Nine strictly correlated electrons in a dome-shaped cloud

In continuous three-dimensional space, nine electrons have a density ρ ∝ (1 − r²/4)² for r < 2. Pairs at distance d repel with w = 1/d. V is the least mean repulsion of any plan, a joint distribution of the 9 positions with density ρ.

Bounds on V and on integrals are rounded outwards (lower ones down, upper ones up), and percentages come from the printed numbers unless stated otherwise. The tangent's constant term is rounded down.

For a closed-form bound, project each position stereographically to a unit vector X in four dimensions, with r = 1 on the equator. Then 1/d = cc′/|X − X′| for c² = 2/(1 + r²). By its tangent in |X − X′|² near 1.5², 1/|X − X′| is at least 0.7037 + 0.2963 X·X′. The pair sums are squares of Σc and ΣcX less self-terms, and a mean square is at least the squared mean. With ∫ρc ≥ 8.720, ∫ρc² ≤ 8.715 and |∫ρcX| ≥ 0.25, this gives V ≥ ½[0.7037(8.720² − 8.715) + 0.2963(0.25² − 8.715)] ≥ 22.4.

Upper bounds. The mean number N(r) within r is 1, 2, … at r = 0.611, 0.790, 0.929, 1.05, 1.17, 1.28, 1.41, 1.56. Cut ρ into 1800 thin shells of equal weight, deal them into 200 equally likely configurations, optimize each one's angles and rotate it at random. Placing electrons at N(r) = t, 1 + t, 2 + t, … for 0 < t < 1 gives V ≤ 23.472, the zigzag t, 2 − t, 2 + t, 4 − t, 4 + t, … gives 23.419, and annealing the deal gives 23.406 (6 s).

Lower bounds. Suppose w ≥ g = u(r) + u(r′) + Σ_{l≤L} K_l(r, r′) P_l(cos θ) at all radii and mutual angles θ, where each kernel K_l is positive semidefinite. Summed over all pairs and self-pairs, its term is a sum of squared multipole moments, which average at least those of ρ (zero for l > 0). So V ≥ 8∫ρu + ½∬ρρK₀ − ½Σ∫ρK_l(r, r). A semidefinite program finds g in 18 radial splines, and interval arithmetic checks it everywhere, lowering it slightly where needed. Gaps to the best plan are relative to its repulsion:
L | unknowns | V ≥ | gap | time | g at r = r′ = 1.1
0 | 171 | 17.416 | 26% | 4 s | 0.455
1 | 342 | 22.411 | 4.3% | 6 s | 0.639 + 0.266 cos θ
2 | 513 | 23.211 | 0.83% | 6 s | 0.695 + 0.349 cos θ + 0.108 P₂
3 | 684 | 23.372 | 0.15% | 9 s | 0.727 + 0.406 cos θ + 0.175 P₂ + 0.046 P₃
4 | 855 | no gain | 0.15% | 8 s | 0.728 + 0.408 cos θ + 0.176 P₂ + 0.047 P₃
Terms of g under 0.0005 in size are left out.

So 23.372 ≤ V ≤ 23.406. What follows is uncertified. In the best plan, multipole fluctuations account for 4% of the unrounded gap (l = 1), 20% (l = 2) and 5% (l = 3). The rest is any other l, w − g on the plan's pairs, and discretization.

The bound's derivative approximates the Kantorovich potential v = δV/δρ; a trap −v would balance the repulsion. The last three columns are averages over the best plan, for an electron at r and for the count within r:
r | N(r) | ρ | v − v(1.8) | r² × outward force | distance to nearest neighbour | count's variance
0.35 | 0.20 | 1.1 | 3.33 | 0.18 | 1.1 | 0.16
0.51 | 0.60 | 1.0 | 3.06 | 0.53 | 1.1 | 0.24
0.7 | 1.45 | 0.90 | 2.63 | 1.20 | 1.1 | 0.25
0.84 | 2.34 | 0.80 | 2.27 | 1.87 | 1.1 | 0.63
0.95 | 3.17 | 0.70 | 1.98 | 2.43 | 1.1 | 0.54
1.1 | 4.43 | 0.57 | 1.59 | 3.19 | 1.1 | 0.58
1.2 | 5.30 | 0.48 | 1.32 | 3.69 | 1.2 | 0.34
1.3 | 6.16 | 0.39 | 1.07 | 4.15 | 1.2 | 0.69
1.4 | 6.95 | 0.31 | 0.832 | 4.58 | 1.2 | 0.73
1.5 | 7.65 | 0.22 | 0.604 | 4.97 | 1.3 | 0.81
1.6 | 8.22 | 0.15 | 0.389 | 5.30 | 1.3 | 0.64
1.8 | 8.87 | 0.042 | 0 | 5.87 | 1.4 | 0.11

How closely the rounded series for g follow w at r = r′ = 1.1:
θ | w | L = 1 | L = 2 | L = 3
15° | 3.482 | 0.896 | 1.129 | 1.314
30° | 1.756 | 0.869 | 1.065 | 1.203
45° | 1.188 | 0.827 | 0.969 | 1.050
60° | 0.909 | 0.772 | 0.856 | 0.888
75° | 0.747 | 0.708 | 0.742 | 0.746
90° | 0.643 | 0.639 | 0.641 | 0.640
105° | 0.573 | 0.570 | 0.562 | 0.568
120° | 0.525 | 0.506 | 0.507 | 0.522
150° | 0.471 | 0.409 | 0.460 | 0.470
180° | 0.455 | 0.373 | 0.454 | 0.450

Each program's dual is a relaxed pair distribution. In any plan 9 + 2⟨Σ_{i<j} P_l(cos θ)⟩ is a mean square, but these distributions need to keep it nonnegative only for l ≤ L:
l | L = 1 | L = 2 | L = 3 | plan
1 | 0.2 | 0.2 | 0.2 | 0.2
2 | −23 | 0.5 | 0.8 | 0.6
3 | 21 | −16 | 0.3 | 0.3
4 | 28 | 39 | 10 | 11
5 | −3 | 1.7 | 20 | 17
6 | −1.8 | 17 | 10 | 8

Some of the plan's configurations, as radii and angles from the outermost, with their repulsion before rounding:
1.4 at 0°, 1.4 at 80°, 1.2 at 79°, 1.2 at 139°, 1.1 at 117°, 1.1 at 72°, 0.92 at 80°, 0.92 at 146°, 0.28 at 42°: repulsion 23.8
1.5 at 0°, 1.5 at 89°, 1.4 at 135°, 1.3 at 80°, 1.0 at 120°, 1.0 at 71°, 0.81 at 78°, 0.81 at 150°, 0.40 at 44°: repulsion 23.5
1.8 at 0°, 1.5 at 136°, 1.4 at 120°, 1.2 at 98°, 1.2 at 97°, 0.90 at 70°, 0.89 at 69°, 0.68 at 46°, 0.48 at 177°: repulsion 23.2
1.6 at 0°, 1.5 at 100°, 1.5 at 130°, 1.2 at 82°, 1.1 at 120°, 0.97 at 72°, 0.75 at 72°, 0.70 at 156°, 0.54 at 50°: repulsion 23.4
1.7 at 0°, 1.6 at 130°, 1.4 at 115°, 1.3 at 106°, 1.1 at 90°, 0.94 at 77°, 0.78 at 65°, 0.63 at 48°, 0.59 at 177°: repulsion 23.2